Spin conditions in density-matrix bounds: SiCO, (6e, 6o)

The model geometry, chosen for the triplet, is linear, with these bond lengths in Å: C–O 1.16; Si–C 1.82. H is the Coulomb Hamiltonian of 6 electrons in the 6 natural orbitals of a CASSCF/cc-pVTZ solution, averaged equally over ³A₂ and ¹A₂, with 11 inner orbitals (9 a₁, 1 b₁, 1 b₂) kept full. This finite model is defined by its integrals in double precision, and its lower bounds say nothing about the continuum.

Orbitals (C2v labels; main atomic weights):
1 (b₁), 2 (b₂): π(C–O); O 2p 68%, C 2p 30%
3 (b₁), 4 (b₂): mixed π; Si 3p 71%, C 2p 15%
5 (b₁), 6 (b₂): π*(C–O, Si–C); C 2p 48%, Si 3p 21%, non-valence 13%

The determinant Φ with occupations |221100⟩ and unpaired spins up lies at −401.6439 hartree. E is H's lowest triplet eigenvalue, in millihartree (mEh) from there, and −E will be called the correlation energy. How much does each way of imposing the spin tighten the lower bound, and can the bounds order the triplet and the singlet of this H?

Energy bounds are rounded outwards (lower ones down, upper ones up). The gaps and percentages that follow come from the printed numbers.

⟨H⟩ is linear in the one- and two-electron density matrices (the moments), so its minimum under conditions that every state obeys is a lower bound, here certified in interval arithmetic. The minimizing moments are called the optimum. With annihilators a, occupations n = a†a and their total N, ⟨B†B⟩ ≥ 0 for any linear combination B of monomials aa (D), a†a† (Q) or a†a (G). For aaa (T1) or a†aa (T2), the three-electron terms cancel in ⟨B†B + BB†⟩ ≥ 0. T2′ is ⟨B†B + CC†⟩ ≥ 0, where C is of type a†aa and B adds single annihilators to it.

Full CI (99 ³A₂ functions) gives a state Ψ with the leading weights |221100⟩ 0.949, |111111⟩ 0.012, |021120⟩ 0.0078, |201102⟩ 0.0078, |022110⟩ 0.0030, |201201⟩ 0.0030 and occupations 1.955, 1.955, 1.004, 1.004, 0.042, 0.042. Ψ proves E ≤ −78.922 and is numerically exact, so a lower bound's gap to that is its own slack. The lowest singlet (¹A₂, led by |221100⟩ 0.948, |111111⟩ 0.011) is at most −52.850, the lowest quintet (⁵A₂, led by |121110⟩ 0.488, |211101⟩ 0.488) is at most 374.2 and the lowest septet (⁷A₂, led by |111111⟩ 1.00) is at most 849.2.

With only ⟨X(N − 6)⟩ = 0, for X = 1 or a†a, every spin is admitted. ⟨X(S_z − 1)⟩ = 0 admits every S ≥ 1. ⟨S²⟩ = 2 on spin-averaged moments admits mixtures, such as 2/3 singlet and 1/3 quintet (2/3×0 + 1/3×6 = 2). Those trial states give 2/3×(−52.850) + 1/3×374.2 ≈ 89.5, which is above E, so this mixture does no harm. One can also fix ⟨S²⟩ together with any S_z of the triplet. In the top component, S_z = 1, which is Ψ's and has 4 ↑ and 2 ↓ electrons, ⟨S₋S₊⟩ = 2 − 1×2 = 0, so ⟨XS₊⟩ = 0 as well.

Lower bounds on E, with gaps over the correlation energy:
imposed | moments | DQG | DQG+T1 | DQG+T1+T2′ | seconds | ⟨S²⟩ at DQG
no spin | 201 | −96.71 (23%) | −87.95 (11%) | −80.417 (1.9%) | 0.06/0.1/0.6 | 1.75
S², averaged | 201 | −94.05 (19%) | −86.58 (9.7%) | −80.413 (1.9%) | 0.07/0.1/0.6 | 2.00
S_z = 1 alone | 498 | −81.99 (3.9%) | −80.789 (2.4%) | −79.334 (0.52%) | 0.2/0.3/2.2 | 2.01
S², S_z = 0 | 498 | −92.30 (17%) | −83.91 (6.3%) | −80.197 (1.6%) | 0.2/0.4/2.3 | 2.00
S², S_z = 1, S₊ | 498 | −81.85 (3.7%) | −80.741 (2.3%) | −79.316 (0.50%) | 0.2/0.5/2.5 | 2.00

The top component closes 81% of the averaged DQG gap.

Even in the top component, the DQG optimum violates T1, for example on orbitals 1, 2 [π(C–O)], 3 [mixed π] and 5, 6 [π*(C–O, Si–C)]. Take B₁ = a₆↑a₂↓a₁↓, B₂ = a₃↓a₁↓a₁↑ and B₃ = a₅↓a₁↓a₁↑ (braces are anticommutators).
rounded mean of | Ψ | DQG
{B₁†, B₁} = n₁↓n₂↓n₆↑ + (1−n₁↓)(1−n₂↓)(1−n₆↑) = 1 − n₁↓ − n₂↓ − n₆↑ + n₁↓n₂↓ + n₁↓n₆↑ + n₂↓n₆↑ | 0.0106 | 0.0106
{B₂†, B₂} = n₁↑n₁↓n₃↓ + (1−n₁↑)(1−n₁↓)(1−n₃↓) | 0.0086 | 0.0097
{B₃†, B₃} = n₁↑n₁↓n₅↓ + (1−n₁↑)(1−n₁↓)(1−n₅↓) | 0.0037 | 0.0035
{B₁†, B₂} = −[n₁↓ + (1−n₁↓)]a†₂↓a†₆↑a₃↓a₁↑ = −a†₂↓a†₆↑a₃↓a₁↑ | 0.0009 | 0.0019
{B₁†, B₃} = −[n₁↓ + (1−n₁↓)]a†₂↓a†₆↑a₅↓a₁↑ = −a†₂↓a†₆↑a₅↓a₁↑ | −0.0013 | −0.0015
{B₂†, B₃} = [n₁↑n₁↓ − (1−n₁↑)(1−n₁↓)]a†₃↓a₅↓ = −(1 − n₁↑ − n₁↓)a†₃↓a₅↓ | 0.0052 | 0.0060
For B = B₁ − 2B₂ + 3B₃, the last column gives ⟨B†B + BB†⟩ = 0.0106 + 4×0.0097 + 9×0.0035 − 4×0.0019 − 6×0.0015 − 12×0.0060 = −0.0077, against 0.0045 in Ψ. Alone, this 3×3 block gives E ≥ −81.83, closing 0.7% of the gap.

There too, the DQG optimum violates T2, for example on orbitals 1, 2 [π(C–O)] and 5, 6 [π*(C–O, Si–C)]. Take B₁ = n₅↑a₁↓, B₂ = n₆↑a₁↓, B₃ = a†₁↑a₂↓a₂↑ and B₄ = a†₅↑a₆↑a₂↓, with {B₁†, B₃} = {B₂†, B₃} = 0.
rounded mean of | Ψ | DQG
{B₁†, B₁} = n₁↓n₅↑ + (1−n₁↓)n₅↑ = n₅↑ | 0.02470 | 0.02765
{B₂†, B₂} = n₁↓n₆↑ + (1−n₁↓)n₆↑ | 0.02470 | 0.02765
{B₃†, B₃} = (1−n₁↑)n₂↑n₂↓ + n₁↑(1−n₂↑)(1−n₂↓) | 0.02273 | 0.02408
{B₄†, B₄} = n₂↓(1−n₅↑)n₆↑ + (1−n₂↓)n₅↑(1−n₆↑) | 0.01328 | 0.01300
{B₁†, B₂} = n₁↓n₅↑n₆↑ + (1−n₁↓)n₅↑n₆↑ = n₅↑n₆↑ | 0.00514 | 0.00734
{B₁†, B₄} = a†₁↓a†₅↑a₅↑a†₅↑a₆↑a₂↓ = a†₁↓a†₅↑a₆↑a₂↓ | −0.00207 | −0.00385
{B₂†, B₄} = a†₅↑a₆↑a₂↓a†₁↓a†₆↑a₆↑ = −a†₁↓a†₅↑a₆↑a₂↓ | 0.00207 | 0.00385
{B₃†, B₄} = −[n₂↓ + (1−n₂↓)]a†₂↑a†₅↑a₆↑a₁↑ = −a†₂↑a†₅↑a₆↑a₁↑ | 0.01543 | 0.01687
For B = B₁ − B₂ − 4B₃ + 6B₄, the last column gives ⟨B†B + BB†⟩ = 0.02765 + 0.02765 + 16×0.02408 + 36×0.01300 − 2×0.00734 − 12×0.00385 − 12×0.00385 − 48×0.01687 = −0.00826, against 0.09056 in Ψ. Alone, this 4×4 block gains next to nothing.

With averaged moments, the DQG optimum violates T1, for example on orbitals 2 [π(C–O)], 3 [mixed π] and 6 [π*(C–O, Si–C)]. For B = a₆↑a₃↓a₂↑, {B†, B} = n₂↑n₃↓n₆↑ + (1−n₂↑)(1−n₃↓)(1−n₆↑) = 1 − n₂↑ − n₃↓ − n₆↑ + n₂↑n₃↓ + n₂↑n₆↑ + n₃↓n₆↑ has the mean 0.003 in the averaged Ψ, but −0.004 in that optimum.

The singlet is bounded with averaged moments and ⟨S²⟩ = 0. With the top component's bounds and the two trial energies, that encloses its height above the triplet.
conditions | singlet ≥ | at least | at most
DQG | −73.1 | −73.1 − (−78.922) = 5.822 | −52.850 − (−81.85) = 29.000
DQG+T1 | −60.83 | −60.83 − (−78.922) = 18.092 | −52.850 − (−80.741) = 27.891
DQG+T1+T2′ | −54.332 | −54.332 − (−78.922) = 24.590 | −52.850 − (−79.316) = 26.466
DQG proves that the triplet is the lower of the two in these orbitals, and the last rung pins the splitting to a width of 1.876, or 7.2% of the trial energies' difference.